Quantum bond vibrations in a C₁₆H₁₂²⁺ skeleton with two five-membered rings and one six-membered ring

In a Su–Schrieffer–Heeger model without Coulomb terms, 14 π electrons in all, each of spin ½, move on 16 carbon atoms, bonded along 1–2–3–4–5–6–7–3, 4–11–10–9–8–5, 10–12–13–14–15–16–12. The one-electron matrix h has −t on each of the 18 bonds, and each t is the coordinate of its own untruncated oscillator, with the potential (t − 1)²/κ and the quantum ω. In units of an unstrained bond's hopping, κ = 1 and ω = 0.2. Enclose the ground energy E, counted from the free oscillators' zero-point energy.

Bounds are rounded outwards (lower ones down, upper ones up), and both terms of a bond's energy are rounded so as to lower it. The tables' gaps come from the printed numbers.

At t = 1, det(x + h) = (x − 1)(x + 1)(x² + x − 1)(x¹² − x¹¹ − 15x¹⁰ + 14x⁹ + 82x⁸ − 72x⁷ − 198x⁶ + 166x⁵ + 199x⁴ − 163x³ − 56x² + 53x − 7). The occupied Hückel levels are −2.441, −2.156, −1.669, −1.378, −1.000, −0.857, −0.618, which give −20.238. A Lewis structure that doubles 1–2, 3–7, 4–11, 5–6, 8–9, 10–12, 13–14, at t = 2, gives E ≤ −7·3 = −21.

At any geometry the electrons' energy is at least −tr|X| − 2μ, with X = h − μ, and tr|X| ≤ tr(A + XA⁻¹X)/2 for every matrix A > 0. That is quadratic in the t's, so H lies above a set of softened harmonic oscillators. For μ = 0 and a diagonal A, each atom adds −A/2. A bond gains −ct², with c the mean of 1/A on its two atoms, and its ground energy is −c/(1 − κc) + (ω/2)(√(1 − κc) − 1).
A = 2.5, as in McClelland's bound, gives E ≥ −16·1.25 − 18(0.6667 + 0.0226) = −32.4074. Better, take A = 1.9 on the one atom with one bond, 2.4 on the ten atoms with two bonds and 2.8 on the five atoms with three bonds:
one bond of type 1–2: c = 215/456, 1 − κc = 241/456, energy −0.8922 − 0.0274
five bonds of type 2–2: c = 5/12, 1 − κc = 7/12, energy −0.7143 − 0.0237
nine bonds of type 2–3: c = 65/168, 1 − κc = 103/168, energy −0.6311 − 0.0217
three bonds of type 3–3: c = 5/14, 1 − κc = 9/14, energy −0.5556 − 0.0199
So E ≥ −(1·1.9 + 10·2.4 + 5·2.8)/2 − 1·0.9196 − 5·0.738 − 9·0.6528 − 3·0.5755 = −32.1613.

From above, relaxing the bonds to t = 1 + κp, with p the bond order, moves the levels to −3.73, −3.29, −2.65, −2.18, −1.73, −1.47, −1.38, at an elastic cost of 6.389. From the unrounded levels, that determinant gives E ≤ −26.488, and mixing in states with one phonon and one electron–hole pair gives E ≤ −26.661 (30 ms). The unrounded levels' HOMO–LUMO gap goes from 0.160 to 0.910. The tables give upper minus lower bound relative to the upper bound's gain over Hückel, here 6.423. The choice A = |X|, with μ at the Fermi level, makes the inequality exact at one geometry. At the relaxed one its diagonal is 1.72, 2.30, 2.28, 2.44, 2.34, 2.08, 2.13, 2.21, 2.07, 2.51, 2.10, 2.23, 2.10, 2.06, 2.06, 2.10. The first two rows are worked above, and the last bound is a separate certificate with a full matrix A.
A | E ≥ | gap
a number | −32.4074 | 89%
by number of bonds | −32.1613 | 86%
|X| with every t ≈ 1.56 | no bound: the oscillators are unstable | undefined
|X| at the relaxed geometry | no bound: the oscillators are unstable | undefined
optimized (40 ms) | −27.469 | 13%

The optimized A leaves frequencies of 0.17 to 0.78 times ω. Against the determinant it loses 0.981, 17% of that in the potential's minimum and 83% in zero-point energy, while the phonon admixture gains 0.173. Uncertified:
bonds | Hückel p | relaxed t | mean t in the lower bound
1–2 | 0.73 | 1.79 | 1.80
2–3 | 0.58 | 1.56 | 1.50
3–4 | 0.40 | 1.36 | 1.36
3–7 | 0.44 | 1.41 | 1.47
4–5 | 0.44 | 1.46 | 1.44
4–11 | 0.72 | 1.74 | 1.69
5–6 | 0.44 | 1.32 | 1.41
5–8 | 0.60 | 1.65 | 1.59
6–7 | 0.72 | 1.83 | 1.71
8–9 | 0.66 | 1.66 | 1.66
9–10 | 0.49 | 1.50 | 1.52
10–11 | 0.47 | 1.44 | 1.47
10–12 | 0.60 | 1.65 | 1.53
12–13, 12–16 | 0.41 | 1.33 | 1.42
13–14, 15–16 | 0.81 | 1.90 | 1.68
14–15 | 0.38 | 1.23 | 1.45

one change | range of relaxed t | E ≥, relaxed A | E ≥, optimized A | E ≤ | gap
ω = 0.03 | as above | unstable | −26.736 | −26.518 | 3.5%
ω = 0.3 | as above | unstable | −27.860 | −26.732 | 17%
ω = 0.5 | as above | unstable | −28.579 | −26.855 | 26%
ω = 1 | as above | unstable | −30.147 | −27.091 | 45%
κ = 0.1 | 1.04 to 1.08 | −21.040 | −21.019 | −20.877 | 22%
κ = 0.2 | 1.07 to 1.17 | −21.812 | −21.763 | −21.516 | 19%
κ = 0.3 | 1.10 to 1.25 | −22.581 | −22.492 | −22.155 | 18%
κ = 1.2 | 1.25 to 2.09 | unstable | −28.887 | −27.961 | 12%
κ = 1.5 | 1.28 to 2.38 | unstable | −31.024 | −29.919 | 11%